Testing the textbook uncertainty estimate for a Coulomb-plus-linear potential in four dimensions

(a) A particle in four dimensions has H = −∇² + V with V = 9r + 1/r (ħ²/2m = 1). E₀ is its lowest energy. The kinetic energy here is at least 4/⟨r²⟩. Let C be the minimum over s > 0 of F = 4/s² + V(s). Prove or refute the claim E₀ ≥ C.
(b) E₀ is its lowest energy with angular momentum ℓ = 1. The kinetic energy here is at least 9/⟨r²⟩. Let C be the minimum over s > 0 of F = 9/s² + V(s). The rest is as in (a).
(c) E₀ is its lowest energy with angular momentum ℓ = 2. The kinetic energy here is at least 16/⟨r²⟩. Let C be the minimum over s > 0 of F = 16/s² + V(s). The rest is as in (a).

Bounds, including those on C, are rounded outwards (lower ones down, upper ones up). Gaps and percentages come from the rounded numbers as printed.

(a) The ground state has no node, so work among radial states. Here ∇²ψ = ψ″ + 3ψ′/r, with weight r³.

Jensen's inequality would settle it if V were convex in r², but 9r is concave in it. Here F = 9s + 1/s + 4/s², and
  s²(F − 14) = 9s³ − 14s² + s + 4 = (s − 1)²(9s + 4) ≥ 0
while F(1) = 9 + 1 + 4 = 14. So C is exactly that.

The state ψ = e^(−a²r²/2) has ⟨rⁿ⁺²⟩/⟨rⁿ⟩ = (n + 4)/(2a²) and ⟨r⟩ = 3√π/(4a), and kinetic energy 2a². So ⟨H⟩ = 2a² + 27√π/(4a) + √π·a/2, which has a minimum near a = 1.37, and a = 4/3 gives E₀ ≤ 32/9 + 81√π/16 + 2√π/3 = 32/9 + 275√π/48 < 13.711. That is less than C, so the claim is false.

A valid lower bound. For real W(r), integrating ‖ψ′ + Wψ‖² by parts gives H = A†A + U, with A = d/dr + W and U = V + div W − W², where div W = W′ + 3W/r (it is enough to treat ψ that vanish near r = 0). As A†A ≥ 0, E₀ ≥ inf U, and a number lies under U if the difference can be written with no negative term. With W = a, U = 9r − a² + (3a + 1)/r, and inf U is largest near a = 1.79. For W = 2,
  div W = 6/r and W² = 4
  U = 9r − 4 + 7/r
  r(U − 47/4) = 9r² − 63r/4 + 7 = 9(r − 7/8)² + 7/64 ≥ 0
so E₀ ≥ 47/4 = 11.75.

So 11.750 ≤ E₀ ≤ 13.711, a gap of 26% of the zero-point energy (7.69). Numerically (uncertified) E₀ ≈ 13.6901. On the same scale the lower bound misses it by 25%, and the upper by 0.27%. C = 14 lies above the numerical E₀ by 4.0% of that scale.

(b) Writing ψ = rYf(r), with Y a spherical harmonic, makes f a radial function in 6 dimensions, with ∇²f = f″ + 5f′/r and weight r⁵.

Jensen's inequality would settle it if V were convex in r², but 9r is concave in it. Here F = 9s + 1/s + 9/s², and
  s²(F − 71/4) = 9s³ − 71s²/4 + s + 9 = 9s(s − 4/3)² + (25/4)(s − 6/5)² ≥ 0
while F(4/3) = 12 + 3/4 + 81/16 = 285/16 < 17.813. So C is at most that, and at least 71/4 = 17.75.

The state f = e^(−a²r²/2) has ⟨rⁿ⁺²⟩/⟨rⁿ⟩ = (n + 6)/(2a²) and ⟨r⟩ = 15√π/(16a), and kinetic energy 3a². So ⟨H⟩ = 3a² + 135√π/(16a) + 3√π·a/8, which has a minimum near a = 1.32, and a = 4/3 gives E₀ ≤ 16/3 + 405√π/64 + √π/2 = 16/3 + 437√π/64 < 17.436. That is less than C, so the claim is false.

A valid lower bound. For real W(r), integrating ‖f′ + Wf‖² by parts gives H = A†A + U, with A = d/dr + W and U = V + div W − W², where div W = W′ + 5W/r (it is enough to treat f that vanish near r = 0). With W = a, U = 9r − a² + (5a + 1)/r, and inf U is largest near a = 2.18. For W = 2,
  div W = 10/r and W² = 4
  U = 9r − 4 + 11/r
  r(U − 127/8) = 9r² − 159r/8 + 11 = 9(r − 53/48)² + 7/256 ≥ 0
so E₀ ≥ 127/8 = 15.875.

So 15.875 ≤ E₀ ≤ 17.436, a gap of 14% of the height above the bottom of the well (11.4). Numerically (uncertified) E₀ ≈ 17.4172. On the same scale the lower bound misses it by 14%, and the upper by 0.16%. C ≈ 17.7935 lies above the numerical E₀ by 3.3% of that scale.

(c) Writing ψ = r²Yf(r), with Y a spherical harmonic, makes f a radial function in 8 dimensions, with ∇²f = f″ + 7f′/r and weight r⁷.

Jensen's inequality would settle it if V were convex in r², but 9r is concave in it. Here F = 9s + 1/s + 16/s², and
  s²(F − 106/5) = 9s³ − 106s²/5 + s + 16 = 9s(s − 8/5)² + (38/5)(s − 29/20)² + 21/1000 ≥ 0
while F(3/2) = 27/2 + 2/3 + 64/9 = 383/18 < 21.28. So C is at most that, and at least 106/5 = 21.2.

The state f = e^(−a²r²/2) has ⟨rⁿ⁺²⟩/⟨rⁿ⟩ = (n + 8)/(2a²) and ⟨r⟩ = 35√π/(32a), and kinetic energy 4a². So ⟨H⟩ = 4a² + 315√π/(32a) + 5√π·a/16, which has a minimum near a = 1.27, and a = 4/3 gives E₀ ≤ 64/9 + 945√π/128 + 5√π/12 < 20.94. That is less than C, so the claim is false.

A valid lower bound. For real W(r), integrating ‖f′ + Wf‖² by parts gives H = A†A + U, with A = d/dr + W and U = V + div W − W², where div W = W′ + 7W/r (it is enough to treat f that vanish near r = 0). With W = a, U = 9r − a² + (7a + 1)/r, and inf U is largest near a = 2.46. For W = 5/2,
  div W = 35/(2r) and W² = 25/4
  U = 9r − 25/4 + 37/(2r)
  r(U − 39/2) = 9r² − 103r/4 + 37/2 = 9(r − 103/72)² + 47/576 ≥ 0
so E₀ ≥ 39/2 = 19.5.

So 19.50 ≤ E₀ ≤ 20.94, a gap of 9.7% of the height above the bottom of the well (14.9). Numerically (uncertified) E₀ ≈ 20.874. On the same scale the lower bound misses it by 9.2%, and the upper by 0.44%. C ≈ 21.255 lies above the numerical E₀ by 2.6% of that scale.